Order of two Bloch levels at Y in an orthorhombic lattice with space group Pccn

A particle in the infinite continuum has H = −∇² + V, with

V = −C₁ − 0.8 C₂ − 0.6 C₃
C₁ = sin x sin y
C₂ = sin 2x cos y sin z
C₃ = sin y sin 2z

The coordinates are the phases bᵢ·r of the cell's reciprocal basis, so ∇² = ∂x² + 1.5∂y² + 2∂z², with energies in units of ħ²b₁²/2m. Reciprocal vectors G = (h, j, l) have integer entries, and |G|² = h² + 1.5j² + 2l².

At Bloch vector k = (0, 1/2, 0), sector A is even under (x, y, z) → (−x, −y, −z), and odd under (−x + π, y, z + π). Sector B is even under (−x + π, y, z + π), and odd under (−x, −y, −z). Bound their lowest levels, E_A and E_B, and Δ = E_B − E_A.

Bounds are rounded outwards (lower ones down, upper ones up), and each term in a sum's upper bound is rounded up. Percentages and bounds on Δ come from the printed numbers.

Term by term V ≥ −(1×1 + 0.8×1 + 0.6×1) = −2.4, and subdividing the cell proves V ≥ v = −1.61.

Sector A has symmetrized waves of kinetic energy 1.375, 2.375, 2.375, …, of which 15 are needed.

function | kinetic energy t | mean square
f₁ = cos x cos(y/2) | 1.375 | 1/4
f₂ = sin x sin(y/2 + z) | 3.375 | 1/4
f₃ = sin x sin(y/2 − z) | 3.375 | 1/4
f₄ = sin 2x sin(y/2) | 4.375 | 1/4
f₅ = sin x sin(3y/2 + z) | 6.375 | 1/4
f₆ = sin x sin(3y/2 − z) | 6.375 | 1/4
f₇ = sin 2x sin(3y/2) | 7.375 | 1/4
f₈ = cos x cos(y/2 + 2z) | 9.375 | 1/4
f₉ = cos x cos(y/2 − 2z) | 9.375 | 1/4
f₁₀ = sin 3x sin(y/2 + z) | 11.375 | 1/4
f₁₁ = sin 3x sin(y/2 − z) | 11.375 | 1/4
f₁₂ = cos x cos(3y/2 + 2z) | 12.375 | 1/4
f₁₃ = cos x cos(3y/2 − 2z) | 12.375 | 1/4
f₁₄ = sin 3x sin(3y/2 + z) | 14.375 | 1/4
f₁₅ = sin 3x sin(3y/2 − z) | 14.375 | 1/4

C₁f₁ = (1/4) f₄ + (1/4) f₇
C₂f₁ = (1/8) f₂ − (1/8) f₃ + (1/8) f₅ − (1/8) f₆ + (1/8) f₁₀ − (1/8) f₁₁ + (1/8) f₁₄ − (1/8) f₁₅
C₃f₁ = −(1/4) f₈ + (1/4) f₉ − (1/4) f₁₂ + (1/4) f₁₃
Vf₁ = −0.1 f₂ + 0.1 f₃ − 0.25 f₄ − 0.1 f₅ + 0.1 f₆ − 0.25 f₇ + 0.15 f₈ − 0.15 f₉ − 0.1 f₁₀ + 0.1 f₁₁ + 0.15 f₁₂ − 0.15 f₁₃ − 0.1 f₁₄ + 0.1 f₁₅

So f₁ has energy θ = 1.375, and squared couplings (after normalization) w₂ = 0.1² = 0.01, w₃ = 0.1² = 0.01, w₄ = 0.25² = 0.0625, w₅ = 0.1² = 0.01, w₆ = 0.1² = 0.01, w₇ = 0.25² = 0.0625, w₈ = 0.15² = 0.0225, w₉ = 0.15² = 0.0225, w₁₀ = 0.1² = 0.01, w₁₁ = 0.1² = 0.01, w₁₂ = 0.15² = 0.0225, w₁₃ = 0.15² = 0.0225, w₁₄ = 0.1² = 0.01 and w₁₅ = 0.1² = 0.01. W = V − v is nonnegative with mean 1.61 in f₁, so Cauchy–Schwarz gives W ≥ |Wf₁⟩⟨Wf₁|/⟨f₁, Wf₁⟩ (Aronszajn). This rank-one term lifts the lowest level of −∇² + v from −0.235 to at least E, for any E between that and the next level, 0.765, at which Σ w/(t + v − E) ≤ 1.61²/(E + 0.235) − 1.61. At E = 0.76 the left side is 0.02/1.005 + 0.0625/2.005 + 0.02/4.005 + 0.0625/5.005 + 0.045/7.005 + 0.02/9.005 + 0.045/10.005 + 0.02/12.005 ≤ 0.020 + 0.032 + 0.005 + 0.013 + 0.007 + 0.003 + 0.005 + 0.002 = 0.087 and the right is at least 0.995, so E_A ≥ 0.76. V averages 0 in f₄, so f₁ + u f₄ has energy (1.375 − 0.5 u + 4.375 u²)/(1 + u²), and u = 0.083 gives E_A ≤ 1.36.

Sector B starts at t = 0.375, 1.375, 3.375, …, of which eleven are needed.

function | t | mean square
g₁ = sin(y/2) | 0.375 | 1/2
g₂ = sin x cos(y/2) | 1.375 | 1/4
g₃ = sin x cos(3y/2) | 4.375 | 1/4
g₄ = sin 2x cos(y/2 + z) | 6.375 | 1/4
g₅ = sin 2x cos(y/2 − z) | 6.375 | 1/4
g₆ = sin(y/2 + 2z) | 8.375 | 1/2
g₇ = sin(y/2 − 2z) | 8.375 | 1/2
g₈ = sin 2x cos(3y/2 + z) | 9.375 | 1/4
g₉ = sin 2x cos(3y/2 − z) | 9.375 | 1/4
g₁₀ = sin(3y/2 + 2z) | 11.375 | 1/2
g₁₁ = sin(3y/2 − 2z) | 11.375 | 1/2

C₁g₁ = (1/2) g₂ − (1/2) g₃
C₂g₁ = (1/4) g₄ − (1/4) g₅ − (1/4) g₈ + (1/4) g₉
C₃g₁ = (1/4) g₆ − (1/4) g₇ − (1/4) g₁₀ + (1/4) g₁₁
Vg₁ = −0.5 g₂ + 0.5 g₃ − 0.2 g₄ + 0.2 g₅ − 0.15 g₆ + 0.15 g₇ + 0.2 g₈ − 0.2 g₉ + 0.15 g₁₀ − 0.15 g₁₁

Here θ = 0.375, and w₂ = 0.5²/2 = 0.125, w₃ = 0.5²/2 = 0.125, w₄ = 0.2²/2 = 0.02, w₅ = 0.2²/2 = 0.02, w₆ = 0.15² = 0.0225, w₇ = 0.15² = 0.0225, w₈ = 0.2²/2 = 0.02, w₉ = 0.2²/2 = 0.02, w₁₀ = 0.15² = 0.0225 and w₁₁ = 0.15² = 0.0225. Now W has mean 1.61, and E = −0.34 lies between −1.235 and −0.235. The sum is 0.125/0.105 + 0.125/3.105 + 0.04/5.105 + 0.045/7.105 + 0.04/8.105 + 0.045/10.105 ≤ 1.191 + 0.041 + 0.008 + 0.007 + 0.005 + 0.005 = 1.257, against 1.61²/0.895 − 1.61 ≥ 1.286, so E_B ≥ −0.34. V averages 0 in g₂, so g₁ + u g₂ has energy (0.375 − 0.5 u + 0.6875 u²)/(1 + 0.5 u²), and u = 0.45 gives E_B ≤ 0.27.

So far −1.7 ≤ Δ ≤ −0.49, which already puts B lower. Now let P project on a sector's n functions of least kinetic energy, listed above or not. Ritz's upper bound ignores the rest. Schur's lower bound keeps the couplings to them, but lowers V to −1.61 among them. Aronszajn's lowers W = V + 1.61 ≥ 0 to WP(PWP)⁻¹PW, and also bounds the second level, which Temple's inequality needs.

sector | n | Ritz (upper) | Schur | Aronszajn | Temple | (upper − best lower)/splitting | time
A | 1 | 1.38 | 0.76 | 0.76 | no bound | 56% | 5 ms
A | 3 | 1.38 | 1.25 | 1.26 | 0.26 | 11% | 5 ms
A | 7 | 1.345 | 1.308 | 1.308 | 1.022 | 3.3% | 5 ms
A | 19 | 1.3240 | 1.3149 | 1.3150 | 1.2026 | 0.81% | 7 ms
A | 48 | 1.316231 | 1.316181 | 1.316182 | 1.314875 | 0.0044% | 13 ms
A | 108 | 1.3161884 | 1.3161853 | 1.3161853 | 1.3160539 | 0.00028% | 35 ms
B | 1 | 0.38 | −0.41 | −0.34 | −3.81 | 65% | 5 ms
B | 5 | 0.259 | 0.186 | 0.190 | −0.012 | 6.2% | 5 ms
B | 11 | 0.224 | 0.204 | 0.205 | 0.098 | 1.7% | 6 ms
B | 25 | 0.20829 | 0.20738 | 0.20739 | 0.19925 | 0.081% | 9 ms
B | 58 | 0.207495 | 0.207483 | 0.207483 | 0.207248 | 0.0011% | 16 ms

Hence −1.1087054 ≤ Δ ≤ −1.1086903, and B is lower. Among all the levels at this k (uncertified), E_A is shared by bands 3 and 4 and E_B is shared by bands 1 and 2.

First-order perturbation theory gives Δ = −1. Second order gives 1.375 − 0.02/2 − 0.0625/3 − 0.02/5 − 0.0625/6 − 0.045/8 − 0.02/10 − 0.045/11 − 0.02/13 ≈ 1.31650 for A, which is provably too high, by about 0.028% of |Δ|. For B it gives 0.375 − 0.125/1 − 0.125/4 − 0.04/6 − 0.045/8 − 0.04/9 − 0.045/11 ≈ 0.19792, which is provably too low, by about 0.86% of |Δ|.

Against E_B ≈ 0.20748 (from a more precise calculation), at n = 11 the Ritz value, 0.22327, is 0.01579 too high and the Schur bound, 0.20472, is 0.00276 too low. The omitted part of the state has mean kinetic energy 9.4 and mean potential −0.3 (uncertified), where the bound assumes −1.61. Giving every omitted function the least of their kinetic energies, 7.375, makes the Schur bound 0.19758, which multiplies its error by 3.6. Using the floor −2.4 instead makes the Schur bound 0.20252, which multiplies its error by 1.8.